Rydberg blockade on a 16-site patch of the Lieb lattice, at detuning Δ = 6

16 atoms sit on a square grid of spacing 1 (dots are empty):
  .  .  1  .  2  .  .
  .  3  4  5  6  7  .
  .  .  8  .  9  .  .
 10 11 12 13 14 15 16
A radius of 1.6 blockades 28 pairs. No such pair may be doubly excited. In units of half the Rabi frequency, H = −Σ σˣᵢ − Δk on the allowed configurations, where k counts excited atoms and Δ = 6. Bound the lowest energy E₀.

Bounds, including those on Hψ/ψ, ⟨k⟩ and the cliques' levels, are rounded outwards (lower ones down, upper ones up). Widths come from the printed bounds.

Keeping the blockade only inside the cliques {1,4,5}, {2,6,7}, {3}, {8,12,13}, {9,14,15}, {10,11}, {16} enlarges the space, which can only lower the energy. Each clique is then a superatom whose drive grows as √size, with lowest level −(6 + √(36 + 4×3))/2 > −6.465, −(6 + √(36 + 4×2))/2 > −6.317 and −(6 + √(36 + 4×1))/2 > −6.163, so E₀ ≥ −4×6.465 − 6.317 − 2×6.163 = −44.503.

Off-diagonal elements are ≤ 0, so E₀ ≥ min Hψ/ψ for any ψ > 0 (Barta). The N(k) configurations with k excitations leave at most F(k) atoms free to be excited. Take ψ = 2.6ᵏ. Then Hψ/ψ (last column) is lowest for an excited set that leaves the most free:
k | N | such a set | its free atoms | F | −k/2.6 − 6k − 2.6F ≥
0 | 1 | {} | {1…16} | 16 | −41.6
1 | 16 | {10} | {1…9,12…16} | 14 | −42.79
2 | 92 | {10,16} | {1…9,12,13,14} | 12 | −43.97
3 | 243 | {10,12,16} | {1…7,9,14} | 9 | −42.56
4 | 307 | {10,12,14,16} | {1…7} | 7 | −43.74
5 | 168 | {3,10,12,14,16} | {2,5,6,7} | 4 | −42.33
6 | 28 | {3,5,7,10,12,14} | {16} | 1 | −40.91
7 | 1 | {3,5,7,10,12,14,16} | {} | 0 | −44.7
So this ψ gives E₀ ≥ −44.70. From above, ψ = 23ᵏ weights the rows by N×529ᵏ, mostly k = 6 (5.0%) and k = 7 (94.9%). The unrounded weights give ⟨k⟩ ≥ 6.948, so E₀ ≤ −(6 + 2/23)⟨k⟩ ≤ −42.29.

Now let ψ be any function of k. Barta gives E₀ ≥ −43.34 if every ratio r(k) = ψ(k+1)/ψ(k) has F(k)r(k) ≤ 43.34 − 6k − k/r(k−1). Rounding each down:
  r(0) = 43.34/16 → 2.708
  r(1) = (43.34 − 6 − 1/2.708)/14 → 2.64
  r(2) = (43.34 − 12 − 2/2.64)/12 → 2.548
  r(3) = (43.34 − 18 − 3/2.548)/9 → 2.684
  r(4) = (43.34 − 24 − 4/2.684)/7 → 2.549
  r(5) = (43.34 − 30 − 5/2.549)/4 → 2.844
  r(6) = (43.34 − 36 − 6/2.844)/1 → 5.23
and finally 43.34 − 42 − 7/5.23 ≈ 0.0016 ≥ 0. This is a tridiagonal eigenproblem with squared off-diagonals (k+1)F(k) = 16, 28, 36, 36, 35, 24, 7. Rayleigh's upper bound replaces F(k) by its mean (k+1)N(k+1)/N(k), giving 16, 2²×92/16 ≈ 23.0, 3²×243/92 ≈ 23.8, 4²×307/243 ≈ 20.2, 5²×168/307 ≈ 13.7, 6²×28/168 ≈ 6.00, 7²×1/28 ≈ 1.75.

Or each excited atom brings its own factor:
atoms | neighbours | factor | true occupation ≈
10, 16 | 10: {11} | 5.72 | 0.97
1, 2 | 1: {3,4,5} | 0.58 | <0.0001
3, 7 | 3: {1,4,8} | 5.51 | 0.97
11, 15 | 11: {8,10,12} | 0.45 | <0.0001
12, 14 | 12: {8,11,13} | 5.5 | 0.97
4, 6 | 4: {1,3,5,8} | 0.31 | <0.0001
13 | 13: {8,9,12,14} | 0.44 | <0.0001
5 | 5: {1,2,4,6,8,9} | 5.51 | 0.97
8, 9 | 8: {3,4,5,11,12,13} | 0.58 | <0.0001
Of the 856 configurations, none is worse than the first of these three:
  {3,5,7,11,13,15} excited, none free: −36 − 3/5.51 − 2/0.45 − 1/0.44 ≥ −43.262
  {10,16} excited, {1…9,12,13,14} free: −12 − 2/5.72 − 4×0.58 − 3×5.51 − 2×0.31 − 2×5.5 − 0.44 ≥ −43.260
  {3,5,7,10,12,14,16} excited, none free: −42 − 3/5.51 − 2/5.72 − 2/5.5 ≥ −43.258
So E₀ ≥ −43.262, against −44.70 with one factor.

Barta's and Rayleigh's bounds, each optimized separately, with parameters counted after symmetry and widths relative to the 1.136693 that driving provably gains below −42:
  ψ(k), from the two tridiagonal eigenvalues (7 parameters): [−43.3387, −42.3026], 91%
  a factor per excited atom (9 parameters): [−43.2572, −43.1366], 11%
  × a function of k (15 parameters): [−43.1466, −43.1366], 0.88%
  × a factor per free atom (22 parameters, 0.2 s): [−43.13680, −43.13669], 0.0097%
  × pair factors at distance 2 in the blockade graph (39 parameters, 0.2 s): [−43.136773, −43.136693], 0.0070%
  eigenvector (all 856 configurations): [−43.136694, −43.136693]

Eigenvectors also give E₀ ≥ −41.4336 at Δ = 5.75 and −44.8434 at 6.25. By concavity in Δ, the ground state's ⟨k⟩ lies between 4(43.136693 − 41.4336) = 6.812372 and 4(44.8434 − 43.136693) = 6.826828. So a measurement finds the one maximum independent set with probability ≥ ⟨k⟩ − 6 ≥ 0.812372 (numerically 0.83).